Bose–Hubbard model on the diamond lattice at filling 1

Each site of the infinite diamond lattice holds any number of bosons, n = b†b. A site has 4 neighbours.
H = −Σ_⟨ij⟩ K_ij + Σ u_i, with K_ij = b_i†b_j + h.c. and u = (5/2)n(n − 1).
Bound e, the lowest energy per site at mean density ⟨n⟩ = 1.

Bounds and percentage ranges are rounded outwards (lower ends down, upper ends up). Gaps and other percentages come from the printed numbers.

Anderson's bound writes H as a sum of overlapping cluster Hamiltonians h, each at least its lowest level. Single bonds need no chemical potential here. Each h conserves N = Σ n, so small N can be diagonalized (levels at or near the minimum are rounded down, to certified floors). For the tail of large N, h is bounded by a sum of one-site floors, since ±K_ij ≤ n_i + n_j.
A bond has h = −K₁₂ + ¼(u₁ + u₂). On |1, 1⟩, |2, 0⟩ (symmetrized) it is [0, −2; −2, 5/4]. For N = 0…4 the lowest levels are 0, −1, −1.4704, −1.339, −0.606. For whole n the floor is 0.625n² − 1.625n ≥ n − 2.75 on each end, so h ≥ N − 5.5, which is at least −0.5 from N = 5 on. So e ≥ 2 × (−1.4704) ≥ −2.941.

For the star of bonds around a site, let h be 0.59u + 0.03n at the centre, plus the mean of 0.41u + 0.67n − 2K over its 4 neighbours. For N = 0…10 the lowest levels are 0, −0.904, −1.367, −1.645, −1.781, −1.7833, −1.655, −1.396, −1.009, −0.495, 0.144. For whole n the floor is 1.475n² − 3.445n ≥ 0.7n − 2.67 on the centre and 0.25625n² − 0.58875n ≥ 0.7n − 1.56 on each of 4 tips, so h ≥ 0.7N − 8.91, which is at least −1.21 from N = 11 on. The stars add up to H with u replaced by u + 0.7n, so e ≥ −0.7 − 1.7833 ≥ −2.484.

Trial states bound e from above. The best Gutzwiller product of one-site states that was found has probabilities P(0), P(1), … ≈ 0.245, 0.535, 0.197, 0.022, 0.001, <0.001, … with |⟨b⟩| = 0.95. From its unrounded amplitudes, on-site energy 1.3482 and hopping −3.5735 give e ≤ −2.225. Products of clusters of 2 sites, holding 1/4 of the bonds, give −2.240. Those of 4 sites, holding 3/8 of the bonds, give −2.248.

In the table, a cluster's bonds first have equal weights within a class, each with its share of its ends. Then each u, n and bond gets its own weight. The chemical potential is optimized for every entry. Sectors up to the listed N are certified one by one, on symmetric states, which hold the lowest level by Perron–Frobenius. A double star is a bond and every bond that touches it. Gaps from the reweighted bounds to −2.248 are relative to T = 3.57, the size of the hopping energy in the cluster product.
clusters | sites | N ≤ | states in the largest sector | e ≥ (equal) | e ≥ (reweighted) | gap | seconds
bonds | 2 | 24 | 13 | −2.941 | −2.941 | 19% | 0.06
stars | 5 | 13 | 194 | −2.491 | −2.484 | 6.6% | 0.2
hexagons | 6 | 15 | 1353 | −2.501 | −2.501 | 7.1% | 0.3
double stars | 8 | 19 | 20449 | −2.430 | −2.409 | 4.5% | 3

Once averaged over the lattice's symmetries, a state has the same ⟨n⟩, ⟨u⟩ and ⟨K⟩ throughout each class, and reweighting exploits that. The optimum of the equally weighted double stars has these uncertified averages:
part | averages | its best share of the class's u or K
α: 2 sites of degree 4 | ⟨n⟩ = 1.00, ⟨u⟩ = 1.26 | 0.70
β: 6 sites of degree 1 | ⟨n⟩ = 1.00, ⟨u⟩ = 1.14 | 0.30
1 bond α–α | ⟨K⟩ = 1.73 | 0.29
6 bonds α–β | ⟨K⟩ = 1.83 | 0.71
After reweighting, ⟨u⟩ = 1.22 on sites and ⟨K⟩ = 1.82 on bonds. Leaving the weights of n, of u or of the bonds unoptimized gives −2.409, −2.422 or −2.426. With all weights free, also making equivalent sites agree on every P(n) up to n = 4 adds nothing visible. At the reweighted optimum (−2.409) the 8-site cluster has N = 8, and P(n) ≈ 0.227, 0.563, 0.194, 0.016, <0.001, … on a site of degree 4, against 0.241, 0.540, 0.197, 0.021, 0.001, <0.001, … in the cluster product. Thus −2.409 ≤ e ≤ −2.248, and the Gutzwiller bound is too high by 0.64% to 5.2% of T.

With the hopping scaled by s, using reweighted stars:
s | e ≥ | Gutzwiller e ≤ | its largest |⟨b⟩|
1/4 | −0.161 | −0.016 | 0.47
1/2 | −0.764 | −0.563 | 0.85
3/4 | −1.587 | −1.354 | 0.92
5/4 | −3.414 | −3.134 | 0.96
3/2 | −4.363 | −4.065 | 0.97
2 | −6.292 | −5.968 | 0.98
As e is concave in s, the true hopping energy at s = 1 is at least (−6.292 + 2.248)/1 = −4.044 and at most (−2.248 + 0.764)/0.5 = −2.968.